Order of two Bloch levels at k = (1/2, 0, 0) in a monoclinic lattice with space group P2

A particle in the infinite continuum has H = −∇² + V, with

V = −0.3 C₁ + 0.2 C₂ + 0.4 C₃ − 0.2 C₄
C₁ = cos y
C₂ = cos x
C₃ = cos x sin y
C₄ = cos z

The coordinates are the phases bᵢ·r of the cell's reciprocal basis, so ∇² = ∂x² + 0.5∂x∂z + 0.75∂y² + 2∂z², with energies in units of ħ²b₁²/2m. Reciprocal vectors G = (h, j, l) have integer entries, and |G|² = h² + 0.5hl + 0.75j² + 2l².

At Bloch vector k = (1/2, 0, 0), sector A is odd under (x, y, z) → (−x, y, −z). Sector B is even under (−x, y, −z). Bound their lowest levels, E_A and E_B, and Δ = E_B − E_A.

Bounds are rounded outwards (lower ones down, upper ones up), and each term in a sum's upper bound is rounded up. Percentages and bounds on Δ come from the printed numbers.

Term by term V ≥ −(0.3×1 + 0.2×1 + 0.4×1 + 0.2×1) = −1.1, and subdividing the cell proves V ≥ v = −0.901.

Sector A has symmetrized waves of kinetic energy 0.25, 1, 1, …, of which seven are needed.

function | kinetic energy t | mean square
f₁ = sin(x/2) | 0.25 | 1/2
f₂ = sin(x/2) sin y | 1 | 1/4
f₃ = sin(x/2) cos y | 1 | 1/4
f₄ = sin(x/2 − z) | 2 | 1/2
f₅ = sin(3x/2) | 2.25 | 1/2
f₆ = sin(x/2 + z) | 2.5 | 1/2
f₇ = sin(3x/2) sin y | 3 | 1/4

C₁f₁ = f₃
C₂f₁ = −(1/2) f₁ + (1/2) f₅
C₃f₁ = −(1/2) f₂ + (1/2) f₇
C₄f₁ = (1/2) f₄ + (1/2) f₆
Vf₁ = −0.1 f₁ − 0.2 f₂ − 0.3 f₃ − 0.1 f₄ + 0.1 f₅ − 0.1 f₆ + 0.2 f₇

So f₁ has energy θ = 0.25 − 0.1 = 0.15, and squared couplings (after normalization) w₂ = 0.2²/2 = 0.02, w₃ = 0.3²/2 = 0.045, w₄ = 0.1² = 0.01, w₅ = 0.1² = 0.01, w₆ = 0.1² = 0.01 and w₇ = 0.2²/2 = 0.02. W = V − v is nonnegative with mean 0.801 in f₁, so Cauchy–Schwarz gives W ≥ |Wf₁⟩⟨Wf₁|/⟨f₁, Wf₁⟩ (Aronszajn). This rank-one term lifts the lowest level of −∇² + v from −0.651 to at least E, for any E between that and the next level, 0.099, at which Σ w/(t + v − E) ≤ 0.801²/(E + 0.651) − 0.801. At E = −0.1 the left side is 0.065/0.199 + 0.01/1.199 + 0.01/1.449 + 0.01/1.699 + 0.02/2.199 ≤ 0.327 + 0.009 + 0.007 + 0.006 + 0.010 = 0.359 and the right is at least 0.363, so E_A ≥ −0.1. V averages −0.1 in f₃, so f₁ + u f₃ has energy (0.15 − 0.3 u + 0.45 u²)/(1 + 0.5 u²), and u = 0.37 gives E_A ≤ 0.10.

Sector B starts at t = 0.25, 1, 1, …, of which seven are needed.

function | t | mean square
g₁ = cos(x/2) | 0.25 | 1/2
g₂ = cos(x/2) cos y | 1 | 1/4
g₃ = cos(x/2) sin y | 1 | 1/4
g₄ = cos(x/2 − z) | 2 | 1/2
g₅ = cos(3x/2) | 2.25 | 1/2
g₆ = cos(x/2 + z) | 2.5 | 1/2
g₇ = cos(3x/2) sin y | 3 | 1/4

C₁g₁ = g₂
C₂g₁ = (1/2) g₁ + (1/2) g₅
C₃g₁ = (1/2) g₃ + (1/2) g₇
C₄g₁ = (1/2) g₄ + (1/2) g₆
Vg₁ = 0.1 g₁ − 0.3 g₂ + 0.2 g₃ − 0.1 g₄ + 0.1 g₅ − 0.1 g₆ + 0.2 g₇

Here θ = 0.25 + 0.1 = 0.35, and w₂ = 0.3²/2 = 0.045, w₃ = 0.2²/2 = 0.02, w₄ = 0.1² = 0.01, w₅ = 0.1² = 0.01, w₆ = 0.1² = 0.01 and w₇ = 0.2²/2 = 0.02. Now W has mean 1.001, and E = −0.02 lies between −0.651 and 0.099. The sum is 0.065/0.119 + 0.01/1.119 + 0.01/1.369 + 0.01/1.619 + 0.02/2.119 ≤ 0.547 + 0.009 + 0.008 + 0.007 + 0.010 = 0.581, against 1.001²/0.631 − 1.001 ≥ 0.586, so E_B ≥ −0.02. V averages 0.1 in g₂, so g₁ + u g₂ has energy (0.35 − 0.3 u + 0.55 u²)/(1 + 0.5 u²), and u = 0.37 gives E_B ≤ 0.30.

So far −0.12 ≤ Δ ≤ 0.4, which leaves the order open. Now let P project on a sector's n functions of least kinetic energy, listed above or not. Ritz's upper bound ignores the rest. Schur's lower bound keeps the couplings to them, but lowers V to −0.901 among them. Aronszajn's lowers W = V + 0.901 ≥ 0 to WP(PWP)⁻¹PW, and also bounds the second level, which Temple's inequality needs.

sector | n | Ritz (upper) | Schur | Aronszajn | Temple | (upper − best lower)/splitting | time
A | 1 | 0.15 | −0.15 | −0.10 | no bound | 121% | 4 ms
A | 3 | 0.072 | 0.032 | 0.035 | −0.009 | 18% | 4 ms
A | 8 | 0.056 | 0.041 | 0.042 | 0.017 | 6.8% | 5 ms
A | 20 | 0.04576 | 0.04532 | 0.04533 | 0.04332 | 0.21% | 6 ms
A | 45 | 0.0453951 | 0.0453894 | 0.0453895 | 0.0453378 | 0.0027% | 9 ms
A | 102 | 0.04538999 | 0.04538998 | 0.04538998 | 0.04538988 | 4.8×10⁻⁶% | 23 ms
B | 1 | 0.35 | −0.07 | −0.02 | no bound | 179% | 4 ms
B | 3 | 0.272 | 0.238 | 0.240 | 0.211 | 15% | 4 ms
B | 8 | 0.260 | 0.248 | 0.248 | 0.232 | 5.8% | 5 ms
B | 20 | 0.25233 | 0.25195 | 0.25196 | 0.25035 | 0.18% | 6 ms
B | 45 | 0.2520234 | 0.2520197 | 0.2520197 | 0.2519863 | 0.0018% | 10 ms

Hence 0.20662971 ≤ Δ ≤ 0.20663342, and A is lower. Among all the levels at this k (uncertified), E_A is band 1 and E_B is band 2.

First-order perturbation theory gives Δ = 0.2. Second order gives 0.15 − 0.065/0.75 − 0.01/1.75 − 0.01/2 − 0.01/2.25 − 0.02/2.75 ≈ 0.0409 for A, which is provably too low, by about 2.2% of |Δ|. For B it gives 0.35 − 0.065/0.75 − 0.01/1.75 − 0.01/2 − 0.01/2.25 − 0.02/2.75 ≈ 0.2409, which is provably too low, by about 5.4% of |Δ|.

Against E_B ≈ 0.25202, at n = 8 the Ritz value, 0.25927, is 0.00725 too high and the Schur bound, 0.24864, is 0.00338 too low. The omitted part of the state has mean kinetic energy 3.1 and mean potential −0.02 (uncertified), where the bound assumes −0.901. Giving every omitted function the least of their kinetic energies, 3, makes the Schur bound 0.24803, which multiplies its error by 1.2. Using the floor −1.1 instead makes the Schur bound 0.24741, which multiplies its error by 1.4.